Glauber dynamics of a lattice gas on the ruby lattice 3.4.6.4

Every site of the ruby lattice 3.4.6.4 (each site has 2 hexagon bonds and 2 triangle bonds) has a particle (●) or none (○). A configuration's weight has a factor 1/4 per hexagon bond with both ends occupied, 0 per triangle bond with both ends occupied and 1/2 per particle. At rate 1 each site is redrawn given the rest. Bound the generator's least nonzero decay rate Δ, for all large periodic systems whose sides are multiples of 6 cells.

All bounds and ranges are rounded outwards (lower limits down, upper ones up). The percentage width comes from the printed bounds.

Dobrushin's bound. A one-site difference between two coupled copies heals at rate 1. It spreads to a neighbour no faster than its influence, the total variation by which it changes that neighbour's law. So Δ ≥ 1 − Σ influence. Throughout, outside neighbours are treated as independent, even if shared or adjacent, which only adds cases. A site's law, as one neighbour (the partner) changes, with one row for each value of its odds:
other neighbours | odds ●:○ without the partner | P(●) if the partner is ●, ○ | influence
hexagon bond:
hexagon ●, triangle ●● | 0:1 | 0, 0 | 0
hexagon ●, triangle ○○ | 1:8 | 1/33, 1/9 | 8/99
hexagon ○, triangle ○○ | 1:2 | 1/9, 1/3 | 2/9
triangle bond:
hexagon ●●, triangle ● | 0:1 | 0, 0 | 0
hexagon ●●, triangle ○ | 1:32 | 0, 1/33 | 1/33
hexagon ●○, triangle ○ | 1:8 | 0, 1/9 | 1/9
hexagon ○○, triangle ○ | 1:2 | 0, 1/3 | 1/3
Here 1 − (2·2/9 + 2·1/3) is −1/9, so it fails.

Pairs. Minus the generator is a sum H of projectors hₓ = 1 − (conditional average over site x), which commute unless adjacent, so H² ≥ H + Σ{h,h′} over bonds. Also {h,h′} ≥ −c(h + h′), with c the two sites' maximal correlation given the rest. The largest distinct values:
bond | their odds without each other | joint weights | c²
hexagon | 1:2, 1:2 | [[1,8], [8,16]] | 48²/(9·24·9·24) = 4/81
triangle | 1:2, 1:2 | [[0,1], [1,2]] | 1²/(1·3·1·3) = 1/9
So the largest c on each bond equals the largest influence, and this gains nothing on Dobrushin.

The coefficient of h may depend on the other sites, which h leaves alone. An exact check shows {h,h′} + ah + a′h′ ≥ 0 with these a, listed by the site's odds without its partner, for partner ●, ○ (a dash where h vanishes):
hexagon bond: 1:8 → 0.451, 0.069; 1:2 → 0.672, 0.148
triangle bond: 1:32 → –, 0.031; 1:8 → –, 0.112; 1:2 → –, 0.334
Over its bonds, a site's a add up to 2·0.451 + 2·0.031 = 0.964 amid hexagon ●●, triangle ○○; 0.069 + 0.672 + 2·0.112 = 0.965 amid hexagon ●○, triangle ○○; 2·0.148 + 2·0.334 = 0.964 amid hexagon ○○, triangle ○○. The largest possible sum is 0.965, so Δ ≥ 0.035.

Clusters. A semidefinite program shares the products in H² among the bonds and the connected sets of k sites, so that each set's Σb{h,h′} + Σah is ≥ 0 for every boundary. Then Δ ≥ 1 − Σa, summed over the sets that contain a site.
k | shapes | boundary cases | Δ ≥ (each a constant) | Δ ≥ (each a depends on the neighbours) | unknowns in the latter | seconds
2 | 2 | 14 | fails (≈ −0.11) | 0.0385 | 7 | 0.02
3 | 3 | 70 | 0.265 | 0.333 | 34 | 0.1
4 | 7 | 335 | 0.317 | 0.369 | 99 | 0.6
Without the positive products of non-neighbours, k = 4 gives 0.325.

Upper bound. Δ ≤ ⟨H²⟩/⟨H⟩ for any test function. Take Σεₓuₓ, with u = 1, 0 on ●, ○ and ε having phases in multiples of π/3 whose differences have mean cosine −1 on hexagon bonds and −1/2 on triangle bonds (averaging over the pattern's symmetric images gives every such bond that mean). With dₓ = hₓuₓ, the ratio is 1 + 2Σ_bonds Re(ε*ε′)⟨dd′⟩/Σ_sites |ε|²⟨d²⟩. Each average lies between its extremes over all boundary conditions of a surrounding patch:
patch | ⟨d²⟩ | ⟨dd′⟩ hexagon | ⟨dd′⟩ triangle | Δ ≤
8 sites (0.02 s) | 0.091 to 0.192 | 0.0097 to 0.034 | 0.0211 to 0.0531 | 0.790
10 sites (0.02 s) | 0.094 to 0.176 | 0.0097 to 0.0314 | 0.0212 to 0.0452 | 0.770
14 sites (0.04 s) | 0.095 to 0.129 | 0.0104 to 0.0223 | 0.0228 to 0.0365 | 0.663
20 sites (0.7 s) | 0.106 to 0.128 | 0.0105 to 0.0152 | 0.0242 to 0.0325 | 0.647
Per cell, the last is 1 + (−12·0.0105 − 6·0.0242)/(6·0.128). So 0.369 ≤ Δ ≤ 0.647, a width of 43% of the upper bound.